An electron in a tetragonal nanocrystal with 26 facets

In nm, the crystal is cut out by z ≤ 4, x + z ≤ 7, x + y + z ≤ 8 and x + 2z ≤ 10, with their images under all sign changes and the exchange of x and y. Bound the lowest eigenvalue λ of the continuum −∇² with hard walls, and the confinement energy 38.1λ/m meV for an effective mass of m = 0.1 electron masses.

Bounds are rounded outwards (lower ones down, upper ones up). Gaps, percentages and energies in meV come from the printed bounds.

facet | copies | corners | area | distance from (0, 0, 0) | copies×area/distance
z = 4 | 2 | (−2, −2, 4), (2, −2, 4), (2, 2, 4), (−2, 2, 4) | 16 | 4 | 8
x + z = 7 | 8 | (7, −1, 0), (7, 1, 0), (4, 1, 3), (4, −1, 3) | 6√2 | 7√2/2 | 96/7
x + y + z = 8 | 8 | (7, 1, 0), (1, 7, 0), (1, 4, 3), (2, 2, 4), (4, 1, 3) | 15√3 | 8√3/3 | 45
x + 2z = 10 | 8 | (2, −2, 4), (4, −1, 3), (4, 1, 3), (2, 2, 4) | 3√5 | 2√5 | 12

The volume is 128/3 + 112 + 320 + 80 = 1664/3, and a ball of that volume has a lower level (Faber–Krahn), so λ ≥ 0.3799. A trial state that is constant on scaled copies of the surface gives λ ≤ π²Σ(area/distance)/(3×volume) ≈ π²×78.714/(3×554.67), at most 0.4669.

The section at height z or −z has the area S = 124 − 32z + 2z² for 0 ≤ z ≤ 3 and 112 − 16z − 2z² for 3 ≤ z ≤ 4. By Faber–Krahn in the plane it costs at least V = (2.4048255…)²π/S, so the lowest level of −f″ + Vf is a lower bound. With each slab's least V, integrate −f″ + Vf = 0.359f downwards from f(4) = 0:

down to z | largest S | V ≥ | −f′/f
3.75 | 23.88 | 0.760 | 4.03
3.5 | 31.50 | 0.576 | 2.04
3.25 | 38.88 | 0.467 | 1.37
3 | 46.00 | 0.394 | 1.03
2.75 | 51.13 | 0.355 | 0.816
2.5 | 56.50 | 0.321 | 0.670
2.25 | 62.13 | 0.292 | 0.559
2 | 68.00 | 0.267 | 0.470
1.75 | 74.13 | 0.245 | 0.395
1.5 | 80.50 | 0.225 | 0.329
1.25 | 87.13 | 0.208 | 0.269
1 | 94.00 | 0.193 | 0.213
0.75 | 101.1 | 0.179 | 0.159
0.5 | 108.5 | 0.167 | 0.107
0.25 | 116.1 | 0.156 | 0.054
0 | 124.0 | 0.146 | 0.00092

With no node and f still growing at the middle, λ ≥ 0.359. Among states even under x → −x, y → −y and z → −z, Liu's Crouzeix–Raviart bound (10912 faces) puts the first two levels above 0.391 and 0.998. Given the second, Lehmann–Goerisch turns each Ritz upper bound into a lower one, here with polynomials on 102 tetrahedra:

degree | functions | lower | upper | gap/upper | time
2 | 137 | 0.4084 | 0.4157 | 1.8% | 20 ms
3 | 459 | 0.41120 | 0.41162 | 0.10% | 60 ms
4 | 1086 | 0.411347 | 0.411445 | 0.024% | 0.1 s
6 | 3663 | 0.411388 | 0.411405 | 0.0041% | 0.7 s

With 0.411388 ≤ λ ≤ 0.411405, the energy is 156.738 to 156.746 meV, of which Faber–Krahn proves 92% and the slices 87%. The lowest level that is odd under x → −x lies in [0.77270, 0.77293], by the same method, so it is 137.65 to 137.75 meV higher. The lowest level that is odd under z → −z lies in [0.96379, 0.96431], by the same method, so it is 210.45 to 210.67 meV higher.